Casimir bounds for Fe₆Cr as a three-bladed propeller of triangles

Site 1 is Cr³⁺ (s = 3/2); sites 2…7 are Fe³⁺ (s = 5/2). H = Σ J Sᵢ·Sⱼ over 9 bonds (model values, cm⁻¹):
J = 40 on 2–3, 4–5, 6–7
J = 30 on 1–2, 1–3, 1–4, 1–5, 1–6, 1–7
Bound E₀, the lowest of its 186,624 energies, by splitting H into solvable pieces.

Bounds are rounded outwards (lower ones down, upper ones up). Gaps, the slack and its shares come from the printed numbers.

If H is a sum of pieces, E₀ is at least the sum of their lowest eigenvalues. S(A) sums the spins on the sites A, so S(A)² = Σ s(s+1) + 2Σ Sᵢ·Sⱼ. Two such spins of sizes a and b, coupled to c (written a ⊗ b → c), have S(A)·S(B) = [c(c+1) − a(a+1) − b(b+1)]/2. Images are under the 48 symmetries generated by (6 7), (4 5), (4 6)(5 7), (2 3) and (2 4)(3 5).

Minimizing each bond, E₀ ≥ −6×30×(3/2)×(5/2 + 1) − 3×40×(5/2)×(5/2 + 1) = −1995. That would need S₁·S(2…7) = −6×5.25 = −31.5, below its minimum −24.

A star is a site with some of its neighbours. A linear program shares the couplings among stars:
  10 S₁·S(2…7) ≥ −10×(3/2)×(15 + 1) = −240
  20 S₂·S(1,3) ≥ −20×(5/2)×(4 + 1) = −250; likewise S₃·S(1,2), S₄·S(1,5), S₅·S(1,4), S₆·S(1,7) and S₇·S(1,6)
Pairs in several pieces get their full J: 20 + 10 = 30 on 1–2; 2×20 = 40 on 2–3 (and pairs equivalent by symmetry). So E₀ ≥ −240 − 6×250 = −1740. No weights do better: ⟨Sᵢ·Sⱼ⟩ = −4 on 1–2, 1–3, 1–4, 1–5, 1–6, 1–7; −8.5 on 2–3, 4–5, 6–7 obeys all such inequalities at this energy. But it makes S(1,2,3)² = 21.25 + 2×(−2×4 − 8.5) = −11.75, below its minimum 0.75.

Adding triangles:
  15 S(1,2,3)² ≥ 15×(1/2)×(3/2) = 11.25; likewise S(1,4,5)² and S(1,6,7)²
  10 S₂·S₃ ≥ −10×(5/2)×(5/2 + 1) = −87.5; likewise S₄·S₅ and S₆·S₇
Pairs in several pieces get their full J: 30 + 10 = 40 on 2–3 (and pairs equivalent by symmetry). Subtract the squares' s(s+1) terms, 45×3.75 + 90×8.75 = 956.25. So E₀ ≥ 3×11.25 − 3×87.5 − 956.25 = −1185.

S(A)², S(B)² and S(A)·S(B) commute, so mixed pieces are solvable too, bonded or not:
  23.6 S₁·S(2…7) + 4.5 S(2…7)² is least at 3/2 ⊗ 3 → 3/2: 23.6×(−6) + 4.5×12 = −87.6
  −9 S(2,3)·S(4,5) + 3.75 S(2,3)² + 3.75 S(4,5)² is least at 5 ⊗ 5 → 10: −9×25 + 3.75×30 + 3.75×30 = 0 [3 images]
  6.4 S₁·S(2,3) + 8 S(2,3)² is least at 3/2 ⊗ 1 → 1/2: 6.4×(−2.5) + 8×2 = 0 [3 images]
Pairs in several pieces get their full J: 23.6 + 6.4 = 30 on 1–2; 16 + 9 + 2×7.5 = 40 on 2–3; 9 − 9 = 0 on 2–4 (and pairs equivalent by symmetry). Subtract the squares' s(s+1) terms, 120×8.75 = 1050. So E₀ ≥ −87.6 − 1050 = −1137.6.

Any state's mean energy bounds E₀ from above. A collinear state with 2, 4, 6 down frustrates 1–3, 1–5, 1–7 and gives −3×250 − 3×112.5 + 3×112.5 = −750. In a coupled state Sᵢ acts as gᵢS(A) (projection theorem), with g = 1 at first. Joining A to B adds the energy K times the product S(A)·S(B), where K = Σ J gᵢgⱼ over the bonds between them:
  S₂ with S₃, 5/2 ⊗ 5/2 → 1: product (2 − 8.75 − 8.75)/2 = −7.75, K = 40, energy −310; g scales by 1/2 and 1/2.
  S₄ with S₅, 5/2 ⊗ 5/2 → 1: product (2 − 8.75 − 8.75)/2 = −7.75, K = 40, energy −310; g scales by 1/2 and 1/2.
  S₆ with S₇, 5/2 ⊗ 5/2 → 1: product (2 − 8.75 − 8.75)/2 = −7.75, K = 40, energy −310; g scales by 1/2 and 1/2.
  S(2,3) with S(4,5), 1 ⊗ 1 → 2: product (6 − 2 − 2)/2 = 1, K = 0, energy 0; g scales by 1/2 and 1/2.
  S(2,3,4,5) with S(6,7), 2 ⊗ 1 → 3: product (12 − 6 − 2)/2 = 2, K = 0, energy 0; g scales by (6 + 2)/12 = 2/3 and 1/3.
  S₁ with S(2…7), 3/2 ⊗ 3 → 3/2: product (3.75 − 3.75 − 12)/2 = −6, K = 6×30×(1/6) = 30, energy −180.
So E₀ ≤ −3×310 − 180 = −1110, with S = 3/2.

method | certified E₀ | relative gap to −1110.0
9 bonds | ≥ −1995.0 | 80%
+ 63 stars | ≥ −1740.0 | 57%
+ 3 triangles | ≥ −1185.0 | 6.8%
7 pieces as above | ≥ −1137.6 | 2.5%
SDP, ⟨O†O⟩ ≥ 0 for O linear in the spins (3 moments, <0.1 s) | ≥ −1176.6 | 6.0%
SDP, O quadratic (20 moments, <0.1 s) | ≥ −1121.5 | 1.0%
collinear | ≤ −750.0 | 32%
coupled | ≤ −1110.0 | 0
matrix-product state (12 multiplets kept, S = 3/2, 1 s) | ≤ −1109.999 | <0.001%

Uncertified ⟨Sᵢ·Sⱼ⟩, averaged over images, in the matrix-product state (coupled state in brackets): −1.00 (−1.00) on 1–2, −7.75 (−7.75) on 2–3. The last split's slack, −1110 + 1137.6 = 27.6, divides among its pieces by how far their means in that state (from unrounded correlations) exceed their minima:
piece | mean | minimum | share with images
−9 S(2,3)·S(4,5) + 3.75 S(2,3)² + 3.75 S(4,5)² | 6.0 | 0 | 65%
6.4 S₁·S(2,3) + 8 S(2,3)² | 3.2 | 0 | 35%
23.6 S₁·S(2…7) + 4.5 S(2…7)² | −87.6 | −87.6 | 0%